Nucleation of superconductivity in a film in a reversing magnetic field

The linearized Ginzburg–Landau operator H = −∂²/∂x² + (−i∂/∂y − A(x))² + V(x) acts in the continuum strip, with ∂ψ/∂x = 0 at x = 0 and ψ = 0 at x = 3. The field B = A′ is 1 for 0 < x < 1, −2 for 1 < x < 2 and −0.5 for 2 < x < 3, and A(0) = 0. V is 0.5 for 1 < x < 2, and otherwise 0. Enclose E, the bottom of the spectrum.

Bounds are rounded outwards (lower ones down, upper ones up), and the least values of G and the parabolas' minima are rounded down. Gaps come from the printed numbers.

Here A = x, −2x + 3 and −½x in turn. For ψ = e^(iky)f(x), the potential for f is (A − k)² + V, with lowest level E(k).

From above, take f = 55 − 12x − 4x² on 0 < x < 2.5, and 0 elsewhere.
x | ∫f² | ∫f′² | ∫Af² | ∫A²f²
0 to 1 | 34403/15 | 784/3 | 30611/30 | 66929/105
1 to 2 | 12203/15 | 1744/3 | 1096/5 | 29303/105
2 to 2.5 | 1163/30 | 1352/3 | −3299/80 | 147701/3360
The best k is ⟨A⟩ ≈ 0.3809, with energy 0.4111 + 0.3053 − 0.1451 + 0.1293 (the last from V), so E ≤ 0.701.

At k = 0.4, for any continuous F, expanding ∫(f′ + Ff)² ≥ 0 bounds E(k) by the least of G = F′ − F² + (A − 0.4)² + V.
x | F | G | least
0 to 0.25 | 0.52x | 0.68 − 0.8x + 0.7296x² | 0.525
0.25 to 0.5 | −0.02 + 0.6x | 0.7596 − 0.776x + 0.64x² | 0.531
0.5 to 0.75 | −0.02 + 0.6x | 0.7596 − 0.776x + 0.64x² | 0.524
0.75 to 1 | −0.02 + 0.6x | 0.7596 − 0.776x + 0.64x² | 0.537
1 to 1.25 | 0.06 + 0.52x | 7.7764 − 10.4624x + 3.7296x² | 0.525
1.25 to 1.5 | −0.09 + 0.64x | 7.8919 − 10.2848x + 3.5904x² | 0.526
1.5 to 1.75 | −0.09 + 0.64x | 7.8919 − 10.2848x + 3.5904x² | 0.543
1.75 to 2 | 0.54 + 0.28x | 7.2484 − 10.7024x + 3.9216x² | 0.529
2 to 2.25 | 1.5 − 0.2x | −2.29 + x + 0.21x² | 0.550
2.25 to 2.5 | 2.58 − 0.68x | −7.1764 + 3.9088x − 0.2124x² | 0.543
2.5 to 2.75 | 4.38 − 1.4x | −20.4244 + 12.664x − 1.71x² | 0.548
2.75 to 3 | 6.91 − 2.32x | −49.9081 + 32.4624x − 5.1324x² | 0.549
The boundary term has the right sign, as F(0) = 0 ≥ 0, so E(0.4) ≥ 0.524, against an uncertified estimate of 0.629.

A ranges from −1.5 to 1, and beyond those k the potential only rises. In between, E(k) − k² is a minimum of functions linear in k, so it's concave and lies above its chords. Fine step potentials bound E(k) at each node:
k | E(k) ≥ | parabola below E back to the last node (rounded) | its minimum
−1.5 | 2.921 | – | –
0.1 | 0.705 | k² + 0.0150k + 0.6935 | 0.693 at −0.01
0.4 | 0.628 | k² − 0.7567k + 0.7707 | 0.627 at 0.38
1 | 0.969 | k² − 0.8317k + 0.8007 | 0.627 at 0.42
The weakest stretch, 0.1 to 0.4, gives E ≥ 0.627.

Finite elements at k = 0.393 give E ≤ 0.628735. Adding nodes where the bound is weakest, with each E(k) bounded to five places:
nodes | weakest k | lower | gap/max abs(B) | seconds
2 | 0.14 | 0.23 | 0.20 | 0.06
4 | 0.38 | 0.62824 | 2.5e-4 | 0.09
6 | 0.39 | 0.628644 | 4.6e-5 | 0.1
With 6 nodes, the parabolas stay above the unrounded upper bound outside [0.34, 0.5], so any minimizing k lies there.

At k = 0.393, ⟨x⟩ ≈ 0.69, ⟨(A − k)²⟩ ≈ 0.159 and E″ ≈ 1.8, and the regions hold 0.7534, 0.2309 and 0.0157 of the state (uncertified).